Quantum Max Cut on a graph with 13 vertices and 17 edges

On 13 qubits, hᵢⱼ = (1 − SWAPᵢⱼ)/2 projects on a singlet. Bound the top eigenvalue λ of Σ hᵢⱼ over the 17 edges 1–2, 1–13, 2–3, 3–4, 3–8, 4–5, 4–8, 5–6, 6–7, 7–8, 7–11, 7–12, 8–9, 9–10, 10–11, 11–12, 12–13.

Bounds are rounded outwards (lower ones down, upper ones up). Percentages come from the printed bounds, and the share of λ that the matching achieves is rounded down.

Any state's score bounds λ from below. A maximum cut, {1,3,5,7,9,11,13} | {2,4,6,8,10,12}, misses 1–13, 4–8, 7–11, and scores 14/2 as a product state. Singlets on the matching 1–13, 3–8, 4–5, 6–7, 9–10, 11–12 leave 1/4 on the other edges, and score 6 + 11/4 = 8.75.

From above, a star of d edges has Σh ≤ (d+1)/2, so the positive parts of 2⟨h⟩ − 1 form a fractional matching. Its dual, yᵢ + yⱼ ≥ 1 with y = 1/2 on every vertex, gives λ ≤ (17 + 6.5)/2 = 11.75.

Squares of Hermitian operators are nonnegative, and expand by h² = h and {hᵢⱼ, hᵢₖ} = (hᵢⱼ + hᵢₖ − hⱼₖ)/2. Images are under (2 13)(3 12)(4 11)(5 10)(6 9)(7 8).
  (3 − 2(h₁,₂ + h₂,₃))² = 9 − 6(h₁,₂ + h₂,₃) − 2h₁,₃, weight 43, 2 images
  (7 − 4(h₃,₄ + h₄,₅) − 2h₄,₈)² = 49 − 28(h₃,₄ + h₄,₅) − 16h₄,₈ − 8h₃,₅ − 4(h₃,₈ + h₅,₈), weight 3, 2 images
  (3 − 2(h₄,₅ + h₅,₆))² = 9 − 6(h₄,₅ + h₅,₆) − 2h₄,₆, weight 29, 2 images
  (4 − 2h₅,₆ − 3h₆,₇)² = 16 − 9h₅,₆ − 12h₆,₇ − 3h₅,₇, weight 9, 2 images
  (8 − 2h₃,₈ − h₄,₈ − 4h₇,₈ − 5h₈,₉)² = 64 − 18h₃,₈ − 9.5h₄,₈ − 32h₇,₈ − 37.5h₈,₉ − h₃,₄ − 4h₃,₇ − 5h₃,₉ − 2h₄,₇ − 2.5h₄,₉ − 10h₇,₉, weight 4, 2 images
  (3 − 2(h₃,₄ + h₃,₈ + h₄,₈))² = 9 − 6(h₃,₄ + h₃,₈ + h₄,₈), weight 29, 2 images
The weighted sum is ≥ 0, with constant 2×43×9 + 2×3×49 + 2×29×9 + 2×9×16 + 2×4×64 + 2×29×9 = 2912. Dropping non-edges, each coefficient of −h should reach 258:
  1–2, 1–13: 43×6 = 258
  2–3, 12–13: 43×6 = 258
  3–4, 11–12: 3×28 + 4×1 + 29×6 = 262
  3–8, 7–12: 3×4 + 4×18 + 29×6 = 258
  4–5, 10–11: 3×28 + 29×6 = 258
  4–8, 7–11: 3×16 + 4×9.5 + 29×6 = 260
  5–6, 9–10: 29×6 + 9×9 = 255, short by 3 each
  6–7, 8–9: 9×12 + 4×37.5 = 258
  7–8: 2×4×32 = 256, short by 2
Since h ≤ 1, λ ≤ (2912 + 8)/258 < 11.3179.

Diagonalization certifies 10.0235 ≤ λ ≤ 10.0236. Measured from the lower end, the stars are 17% off and these squares 13%. At level k of a hierarchy, a semidefinite program finds the best sum of squares of degree-k polynomials in Paulis or swaps:
  Pauli level 1 (42 moments): λ ≤ 13.9744, 39% off
  swap level 1 (1137 moments, 0.7 s): λ ≤ 10.5286, 5.0% off
  Pauli level 2 (1137 moments, 2 s): λ ≤ 10.2500, 2.3% off

Uncertified ⟨h⟩ at swap level 1 (in brackets, the top eigenstate), for one edge of each symmetry class: 0.70 (0.70) on 1–2, 0.71 (0.59) on 2–3, 0.61 (0.69) on 3–4, 0.47 (0.47) on 3–8, 0.75 (0.67) on 4–5, 0.36 (0.20) on 4–8, 0.65 (0.75) on 5–6, 0.74 (0.56) on 6–7, 0.54 (0.75) on 7–8. The relaxation puts 24.239 on the 78 pairs within {1…13}, where a total spin ≥ 1/2 allows (13 − 1)(13 + 3)/8 = 24. That constraint alone gives 10.5151, closing 3% of the gap.

By the printed squares alone, the matching achieves 8.75/11.3179 ≥ 77.3% of λ. With an integral matching the star formula would read (17 + 6)/2 = 11.5, and the squares prove that too.